Ground state of 5 logarithmic charges on the half-line x > −4 beside 2 fixed charges

5 classical unit charges move on the half-line x > −4, with the pair energy −ln|x − x′|. Each also has the energy U(x) = x − ln|x + 4| − 5 ln|x|, from a uniform field, a charge 1 fixed at −4 and a charge 5 fixed at 0. Find the lowest energy E₀, and how many charges lie on each side of 0.

Bounds, including the cost of any other n, are rounded outwards (lower ones down, upper ones up). Gaps come from the printed bounds.

With the order fixed, and the number n of charges left of 0, every term is convex, so the energy lies above its tangent plane and a stationary point is that sector's minimum. Following Stieltjes, let y = Π(x − x_i). The force on x_i from the other mobile charges is y″/(2y′), and must equal U′ = 1 − 1/(x + 4) − 5/x. So (x² + 4x)y″ + (−2x² + 4x + 40)y′ vanishes at all 5 zeros of y, and is a multiple of y. The leading power fixes the factor as −10x + λ, with λ still free.

Moving −10xy to the left leaves a tridiagonal eigenvalue problem for λ:
1 ↦ 10x
x ↦ 8x² + 4x + 40
x² ↦ 6x³ + 10x² + 88x
x³ ↦ 4x⁴ + 18x³ + 144x²
x⁴ ↦ 2x⁵ + 28x⁴ + 208x³
x⁵ ↦ 40x⁵ + 280x⁴
The leading minors of λ minus this matrix, by the three-term recursion, are
λ
λ² − 4λ − 400
λ³ − 14λ² − 1064λ + 4000
λ⁴ − 32λ³ − 1676λ² + 26608λ + 273600
λ⁵ − 60λ⁴ − 1612λ³ + 85184λ² + 413824λ − 10988800
λ⁶ − 100λ⁵ + 228λ⁴ + 167584λ³ − 2054976λ² − 42442240λ + 286336000

The last has 6 real roots. Each gives a y with a different n, as isolating its zeros in interval arithmetic shows, so every sector is covered. Σx and E use the unrounded zeros.
λ | Σx | zeros | n | E, at least
−36.124 | 38.062 | 2.712, 4.609, 6.928, 9.878, 13.936 | 0 | −36.4645
−14.938 | 27.469 | −3.638, 3.479, 5.867, 8.844, 12.916 | 1 | −45.2152
5.868 | 17.066 | −3.766, −3.166, 4.563, 7.655, 11.78 | 2 | −49.5946
26.715 | 6.642 | −3.825, −3.404, −2.691, 6.132, 10.43 | 3 | −49.894610
48.079 | −4.04 | −3.861, −3.533, −3.007, −2.255, 8.617 | 4 | −46.1732
70.4 | −15.2 | −3.886, −3.617, −3.196, −2.621, −1.881 | 5 | −38.2738
Each sector attains its E, so −49.894610 ≤ E₀ ≤ −49.894609, with n = 3. Any other n costs at least 0.30 more. For n = 3, y ≈ x⁵ − 6.642x⁴ − 67.87x³ + 131.7x² + 1497x + 2241.

Cluster bounds, for comparison. Averaging over all subsets of m charges, E is 20/(m(m − 1)) times the mean energy of a subset in the weaker field tU, with t = (m − 1)/4. The same equation gives a subset's minimum. The last column is the gap per pair, relative to the unit coupling.
m | t | best positions | minimum | factor | lower bound | gap
2 | 1/4 | −3.631, 8.48 | −5.94768 | 10 | −59.477 | 96%
3 | 1/2 | −3.782, −2.826, 8.574 | −15.79878 | 10/3 | −52.663 | 28%
4 | 3/4 | −3.773, −3.048, 5.712, 10.629 | −30.95930 | 5/3 | −51.599 | 17%